A one-dimensional cluster A₂B with contact forces

The real line holds two bosons A of mass 1 and one particle B of mass 1. H = Σpᵢ²/2mᵢ + Σgᵢⱼδ(xᵢ − xⱼ) over three pairs (ħ = 1), where g(AA) = −4 and g(AB) = −1. Is A₂B stable, and where is the bottom E of its spectrum?

Decimal bounds, including those on the margin of stability, are rounded outwards (lower ones down, upper ones up). Percentages come from the printed bounds.

A pair of reduced mass μ has the cusp exp(−κ|x|), with κ = −μg: κ(AA) = 4 × 1/2 = 2 and κ(AB) = 1 × 1/2 = 1/2. So A₂ is bound at −½ × 2 × 4 = −4 and AB is bound at −½ × 1/2 × 1 = −1/4.

Hall–Post: the internal kinetic energy is the sum of the pairs' relative ones with weights (mᵢ + mⱼ)/3, and each weight divides that pair's energy. That gives E ≥ −4/(2/3) − 2 × (1/4)/(2/3) = −27/4 = −6.7500.

Barta: E is at least the least Hψ/ψ of any positive ψ. The product ψ of the three cusps cancels every δ, and decays in each gap at the rate a = Σκ of the pairs spanning it. With vᵢ = −∂ᵢ ln ψ/mᵢ, the two orderings up to reflection have
ordering | a | v | Hψ/ψ = −Σ½mv² | probability
AAB | 5/2, 1 | −5/2, 3/2, 1 | −25/8 − 9/8 − 1/2 = −19/4 | 5/6
ABA | 5/2, 5/2 | −5/2, 0, 5/2 | −25/8 − 25/8 = −25/4 | 1/6
The least value, in ABA, proves E ≥ −25/4 = −6.2500. The probabilities go as 1/Πa, halved for ABA with no separate mirror image, and averaging gives E ≤ −5.

The v need not be a gradient. Squaring ∂ᵢ + mᵢvᵢ proves E ≥ −max Σ½mv² whenever the separation speeds of two neighbours, before and after their exchange, add up to at least −2g: 8 for AA and 2 for AB. The optimum rounds to this, with v reversed and negated in mirror images.
ordering | v | Σ½mv²
AAB | −2.59, 1.41, 1.17 | 5.03255
ABA | −2.24, 0, 2.24 | 5.0176
In AAB, for instance, AA has 2 × 4 = 8 and AB has −0.24 + 2.24 = 2 with ABA. Hence E ≥ −5.03255.

For an upper bound, let the rate in a gap depend freely on the two groups that it separates: a = 2.5 for A–AB and 1.1 for B–A₂.
ordering | probability | v | Σ½mv² | contacts Σga
AAB | 0.8197 | −2.5, 1.4, 1.1 | 4.710 | −10 − 1.1 = −11.1
ABA | 0.1803 | −2.5, 0, 2.5 | 6.250 | −2.5 − 2.5 = −5
The unrounded entries give E ≤ −5.0122, and sums of 3, 8 and 24 such functions, with identical particles told apart and then symmetrized, give −5.0158, −5.0195 and −5.0199 (0.39 s).

Against E ≤ −5.0199, relative gaps are 34% for Hall–Post, 25% for Barta and 0.19% for the unrounded v, whose bound is −5.0295 (5 ms). Uncertified, the optimum's multipliers (and the trial state) give probability 0.793 (0.807) to AAB and 0.207 (0.193) to ABA, while ⟨δ⟩ is 2.05 (2.05) for AA and 0.93 (0.92) for AB.

Thresholds are −4 for B + A₂ and −1/4 for A + AB. So A₂B is stable, by at least 1.0199 and at most 1.0295, against B + A₂.